An electron in a layer with image forces, an electric field and a magnetic field: local-energy bounds

In effective atomic units, H = −½ d²/dz² − 0.25/z + 0.02z + 0.005(z − 3)² acts in the 1D continuum region 0 < z < 6, with ψ = 0 on both walls. The 1/z term is the attraction to an image charge. The electric force is 0.02, towards the left wall. A magnetic field B = 0.1 lies in the plane of the walls, and the momentum along them centres its parabola at z = 3. Bound E, the lowest level, from both sides.

Bounds, including intermediate ones, are rounded outwards (lower ones down, upper ones up). Gaps and shortfalls come from the printed numbers.

The terms 0.045 − 0.01z + 0.005z² are at least 0.04. Removing the wall at z = 6 lowers every level, to the Coulomb level n = 1, so E ≥ −0.25²/(2·1²) + 0.04 = 0.008750. A share 0.48 of the kinetic energy holds −0.25/z above its level n = 1, −0.03125/0.48. The other 0.52 sees the empty cavity, whose lowest level exceeds 0.137, so E ≥ 0.52·0.137 − 0.03125/0.48 + 0.04 ≥ 0.04613. The tangent 0.25/z ≤ (1/8)/z² + 1/8 turns the empty cavity's Bessel order 1/2 into 0. That function's first positive zero exceeds 2.404, so E ≥ 2.404²/72 − 1/8 + 0.04 ≥ −0.004734.

Put z = 6x and write ψ = f(x). On 0 < x < 1,
  Hf = [−25x f″ − (75 − 81x + 108x² − 324x³)f]/(1800x).
The boundary conditions are f(0) = 0 and f(1) = 0. If f > 0 inside, E lies between the extremes of the local energy e = Hf/f (Barta). For e to stay finite, f needs f″(0) = −3f′(0) and f″(1) = 0.

Degree 3 allows:
  f = x(1 − x)(2 − x) = 2x − 3x² + x³,
  f′ = 2 − 6x + 3x²,
  f″ = −6 + 6x,
  1800x·Hf = 237x² − 534x³ + 1053x⁴ − 1080x⁵ + 324x⁶,
  e = (79 − 99x + 252x² − 108x³)/(1200 − 600x).
Expand both polynomials in x^j(1 − x)^(3 − j):
j | numerator | denominator | ratio
0 | 79 | 1200 | 0.066
1 | 138 | 3000 | 0.046
2 | 291 | 2400 | 0.121
3 | 124 | 600 | 0.207
The denominators are positive, so f has no other zero and e is a weighted mean of the ratios. Rows 1 and 3 prove 0.046 ≤ E ≤ 0.207.

Degree 5 does better:
  f = x(1 − x)(10 − 5x − 4x² + 3x³) = 10x − 15x² + x³ + 7x⁴ − 3x⁵,
  f′ = 10 − 30x + 3x² + 28x³ − 15x⁴,
  f″ = −30 + 6x + 84x² − 60x³,
  1800x·Hf = 1785x² − 4470x³ + 5916x⁴ − 4176x⁵ − 675x⁶ + 2592x⁷ − 972x⁸,
  e = (595 − 895x + 1077x² − 315x³ − 540x⁴ + 324x⁵)/(6000 − 3000x − 2400x² + 1800x³).
Expand both polynomials in x^j(1 − x)^(5 − j):
j | numerator | denominator | ratio
0 | 595 | 6000 | 0.0992
1 | 2080 | 27000 | 0.0770
2 | 3447 | 45600 | 0.0756
3 | 3496 | 36600 | 0.0955
4 | 1456 | 14400 | 0.1011
5 | 246 | 2400 | 0.1025
Rows 2 and 5, rounded outwards, prove 0.0755 ≤ E ≤ 0.1025. Subdivision sharpens that to 0.0831 ≤ E ≤ 0.1025, with e least near x = 0.34.

The next level is Δ ≈ 0.402 higher. Polynomials fitted to flatten e about a numerical solution's energy, checked exactly, give:
degree | lower | upper | gap/Δ | seconds
5 | 0.084 | 0.103 | 0.047 | 0.008
7 | 0.0858 | 0.0879 | 0.0052 | 0.009
9 | 0.086832 | 0.086872 | 1.0e-4 | 0.01
11 | 0.0868505 | 0.0868533 | 7.0e-6 | 0.02
14 | 0.0868518572 | 0.0868518609 | 9.2e-9 | 0.02

At E ≈ 0.08685 the eigenfunction's series begins x − 1.5x² + 0.248x³ − 0.0453x⁴ + 0.941x⁵, and f/10 begins x − 1.5x² + 0.1x³ + 0.7x⁴ − 0.3x⁵. The printed f of degree 5 has ⟨z⟩ ≈ 2.607, against 2.591 for the eigenfunction (both uncertified). Its bounds are 0.048 Δ apart, while its mean energy is only 7.3e-5 Δ above E (from unrounded values). The comparison bounds fall short of the best upper bound by 0.19 Δ (free atom), 0.10 Δ (shared kinetic energy) and 0.23 Δ (inverse-square tangent).

The lowest level of H + gz is concave in g, with slope ⟨z⟩. Local-energy bounds put it above 0.0894402 at g = 0.001, above 0.0842576 at g = −0.001 and below 0.0868519 at g = 0. The two chords give 2.5883 ≤ ⟨z⟩ ≤ 2.5943.